Counting the bound states of a sech-type well in two-dimensional hyperbolic space

(a) A particle in two-dimensional hyperbolic space of curvature −1 has H = −∇² + V with V = −4 sech²r + 2 sech⁶r (ħ²/2m = 1), where r is the distance from a fixed point. How many levels E₀ < E₁ < … lie below the continuum among radial states? Also enclose the highest of them.
(b) As in (a), with V = −20 sech²r + 2 sech⁶r.

Bounds are rounded outwards (lower ones down, upper ones up). Gaps and percentages come from the rounded numbers as printed.

(a) All levels below are those among radial states. Here ∇²ψ = ψ″ + ψ′ coth r, with weight sinh r. Put y = sech²r ∈ (0, 1], so that y′ = −2y tanh r, tanh²r = 1 − y and V = 2y³ − 4y. The continuum starts at 1/4, which is also the min–max value of any level that doesn't exist.

The Pöschl–Teller potential V₀ = −6y has levels eₙ = 1/4 − (3/2 − 2n)² for n < 3/4, and a continuum from 1/4. Since
  V − V₀ = 2y + 2y³ ≥ 0
min–max gives E₁ ≥ 1/4. So there is at most one level among radial states.

The state ψ = (sech r)^a has ⟨yⁿ⁺¹⟩/⟨yⁿ⟩ = (2a + 2n − 1)/(2a + 2n + 1), and kinetic energy 2a²/(2a + 1). So ⟨H⟩ = 2a²/(2a + 1) − 4(2a − 1)/(2a + 1) + 2(2a − 1)/(2a + 5), which has a minimum near a = 1.22, and a = 5/4 gives E₀ ≤ 25/28 − 12/7 + 2/5 = −59/140 < −0.421. That is below 1/4, so the count among radial states is exactly one.

For real W(r), integrating ‖ψ′ + Wψ‖² by parts gives H = A†A + U, with A = d/dr + W and U = V + div W − W², where div W = W′ + W coth r. As A†A ≥ 0, E₀ ≥ inf U, and a number lies under U if the difference can be written with no negative term. With W = (a + by²) tanh r, U = a − a² + (a² + a − 4)y − (2ab + 3b)y² + (2ab + 5b + 2)y³ − b²y⁴ + b²y⁵, and inf U is largest near a = 1.25 and b = −0.487. For W = (31/25 − 12y²/25) tanh r,
  div W = 31/25 + 31y/25 + 36y²/25 − 12y³/5 and W² = 961/625 − 961y/625 − 744y²/625 + 744y³/625 + 144y⁴/625 − 144y⁵/625
  U = −186/625 − 764y/625 + 1644y²/625 − 994y³/625 − 144y⁴/625 + 144y⁵/625
  U + 12/25 = (1 − y)[(y − 1/3)²[(1 − y)(48/125 + 144y/625) + 706/625] + (16/1125 − 26y/1875)] ≥ 0
so E₀ ≥ −12/25 = −0.48.

So −0.480 ≤ E₀ ≤ −0.421, a gap of 8.7% of its binding energy (0.678). Numerically (uncertified) E₀ ≈ −0.4284. On the same scale the lower bound misses it by 7.6%, and the upper by 1.1%.

(b) Put y = sech²r ∈ (0, 1], so that y′ = −2y tanh r, tanh²r = 1 − y and V = 2y³ − 20y.

The Pöschl–Teller potential V₀ = −20y has levels eₙ = 1/4 − (7/2 − 2n)² for n < 7/4, and a continuum from 1/4. Since
  V − V₀ = 2y³ ≥ 0
min–max gives E₂ ≥ 1/4. So there are at most two levels among radial states.

Take φ = sech²r and the orthogonal χ = (y − 3/5)φ. Matrix elements are taken as (g, Hh) = ∫(g′h′ + Vgh). Averaging over the normalized φ², ⟨yⁿ⁺¹⟩/⟨yⁿ⟩ = (2n + 3)/(2n + 5), so ⟨y⟩ = 3/5, ⟨y²⟩ = 3/7, ⟨y³⟩ = 1/3, ⟨y⁴⟩ = 3/11 and ⟨y⁵⟩ = 3/13. Then
  (φ, Hφ) = ⟨4 − 24y + 2y³⟩ = 4 − 72/5 + 2/3 = −146/15
  (φ, Hχ) = ⟨−12/5 + 112y/5 − 28y² − 6y³/5 + 2y⁴⟩ = −12/5 + 336/25 − 12 − 2/5 + 6/11 = −224/275
  (χ, Hχ) = ⟨36/25 − 456y/25 + 248y²/5 − 882y³/25 − 12y⁴/5 + 2y⁵⟩ = 36/25 − 1368/125 + 744/35 − 294/25 − 36/55 + 6/13 = −25008/125125
  ‖χ‖² = ⟨9/25 − 6y/5 + y²⟩ = 9/25 − 18/25 + 3/7 = 12/175
The Ritz values solve (E + 146/15)(E + 2084/715) = 87808/9075, so E₀ ≤ −2713/429 − √((7313/2145)² + 87808/9075) < −10.939 and E₁ ≤ −2713/429 + √((7313/2145)² + 87808/9075) < −1.708. That is below 1/4, so the count among radial states is exactly two.

The Pöschl–Teller potential V₀ = −1209y/64 has levels eₙ = 1/4 − (27/8 − 2n)² for n < 27/16, and a continuum from 1/4. Since
  V − V₀ + 1/3 = 1/3 − 71y/64 + 2y³ = 2y(y − 1/3)² + (4/3)(y − 1/2)² + y/576 ≥ 0
min–max gives E₁ ≥ −105/64 − 1/3 = −379/192.

So −1.974 ≤ E₁ ≤ −1.708, a gap of 13% of its binding energy (1.98). Numerically (uncertified) E₁ ≈ −1.7292. On the same scale the lower bound misses it by 12%, and the upper by 1.1%.